Bounds along a uniform stretch of BHe₂⁷⁺ (isosceles triangle with apex angle 120°)

Two electrons move in the continuum around fixed nuclei: He(1) and He(2) are each a distance R from B, at an angle of 120°. In atomic units Ĥ = h₁ + h₂ + 1/r₁₂ + 22.3094…/R, with h = −∇²/2 − 2/r_He(1) − 5/r_B − 2/r_He(2), and the last term of Ĥ is the Coulomb energy among the centres. The point group is C2v, with He(1) at (0, 0.87, −0.28)R, B at (0, 0, 0.22)R and He(2) at (0, −0.87, −0.28)R. Enclose the lowest singlet and triplet at R = 0.5, 0.8 and 1.5, and the two-electron levels between those sizes.

Bounds are rounded outwards (lower ones down, upper ones up), with a²L rounded down and the tangents' coefficients up. Gaps come from the printed numbers.

Certified lower bounds on the lowest few levels of h are:

R | 1a₁ | 2a₁ | 1b₂ | 1b₁
0.5 | −20.550 | −9.184 | −10.287 | −8.084
0.8 | −17.547 | −8.492 | −8.881 | −7.017
1.5 | −15.179 | −6.567 | −6.524 | −5.582

The electrons' repulsion is positive, so filling those levels gives a lower bound, called bare. Bazley's bound restores part of the repulsion, by the Cauchy–Schwarz inequality 1/r₁₂ ≥ (Q r₁₂ Q)⁻¹ on a set Q of orbital pairs. Correlated Gaussians give the upper bound. If that lies below Bazley's bound ρ on the next level of the same symmetry (or a later one, if several are treated together), their residual, weighted by the inverse kinetic energy, gives a third lower bound (Temple and Lehmann). The lowest singlet has no node and so is totally symmetric, while for other spins the lower bounds are taken over every symmetry and Gaussians are tried in the likeliest. The leading configurations' weights are uncertified. These first tables omit the Coulomb energy among the centres, and give in brackets the gap to the upper bound as a share of the trial function's mean electron repulsion W.

R | lowest singlet found | W | bare | Bazley | ρ | best enclosure
0.5 | ¹A₁ (1a₁)² 99% | 2.908 | −41.100 | −38.251 (6.8%) | −27.932 | [−38.05340557, −38.05339636] (0.00032%)
0.8 | ¹A₁ (1a₁)² 98% | 2.791 | −35.094 | −32.410 (9.6%) | −24.581 | [−32.1410394, −32.1409812] (0.0021%)
1.5 | ¹A₁ (1a₁)² 98% | 2.811 | −30.358 | −27.632 (9.2%) | −20.8 | [−27.3737823, −27.3737681] (0.00051%)

R | lowest triplet found | W | bare | Bazley | ρ | best enclosure
0.5 | ³B₂ 1a₁ 1b₂ over 99% | 1.501 | −30.837 | −29.320 (1.4%) | −24.262 | [−29.2993836, −29.2993088] (0.0050%)
0.8 | ³B₂ 1a₁ 1b₂ over 99% | 1.236 | −26.428 | −25.179 (1.8%) | −21.297 | [−25.1571690, −25.1570814] (0.0071%)
1.5 | ³A₁ 1a₁ 2a₁ 98% | 0.830 | −21.746 | −20.879 (1.9%) | −19.482 | [−20.863203, −20.862875] (0.040%)

The other symmetries are above −24.833 at R = 0.8 and above −20.799968 at 1.5, so ³B₂ and ³A₁ cross between those sizes.

R | triplet − singlet with Bazley's bounds | with the best
0.5 | [8.73339636, 8.9516912] | [8.75401276, 8.75409677]
0.8 | [6.9619812, 7.2529186] | [6.9838122, 6.9839580]
1.5 | [6.4947681, 6.769125] | [6.5105651, 6.5109073]

Scaling lengths by R turns R²Ĥ into a kinetic energy plus R times a fixed potential, so for the total energy R²E is concave. At each size a, adding the centres' unrounded energy gives totals L ≤ E ≤ U. Chords of a²L bound R²E from below, and the trial function, of kinetic energy T, gives the tangent a²T + a(U − T)R from above. U is raised by 0.0001, which covers the rounding of T for R ≥ a/2.

a | singlet [L, U] | T | a²L | tangent | halfway to the next size
0.5 | [6.5653, 6.5656] | 23.2881 | 1.6413 | 5.8221 − 8.3612R | E(0.65) ∈ [−1.3, 1.0]
0.8 | [−4.2543, −4.2541] | 21.8700 | −2.7228 | 13.9968 − 20.8992R | E(1.15) ∈ [−11.7, −7.5]
1.5 | [−12.5009, −12.5007] | 21.9981 | −28.1271 | 49.4958 − 51.7482R | —

a | triplet [L, U] | T | a²L | tangent | halfway to the next size
0.5 | [15.3194, 15.3196] | 19.9648 | 3.8298 | 4.9912 − 2.3226R | E(0.65) ∈ [6.5, 8.3]
0.8 | [2.7295, 2.7298] | 17.0605 | 1.7468 | 10.9188 − 11.4645R | E(1.15) ∈ [−4.5, −1.7]
1.5 | [−5.9903, −5.9898] | 15.2167 | −13.4782 | 34.2376 − 31.8097R | —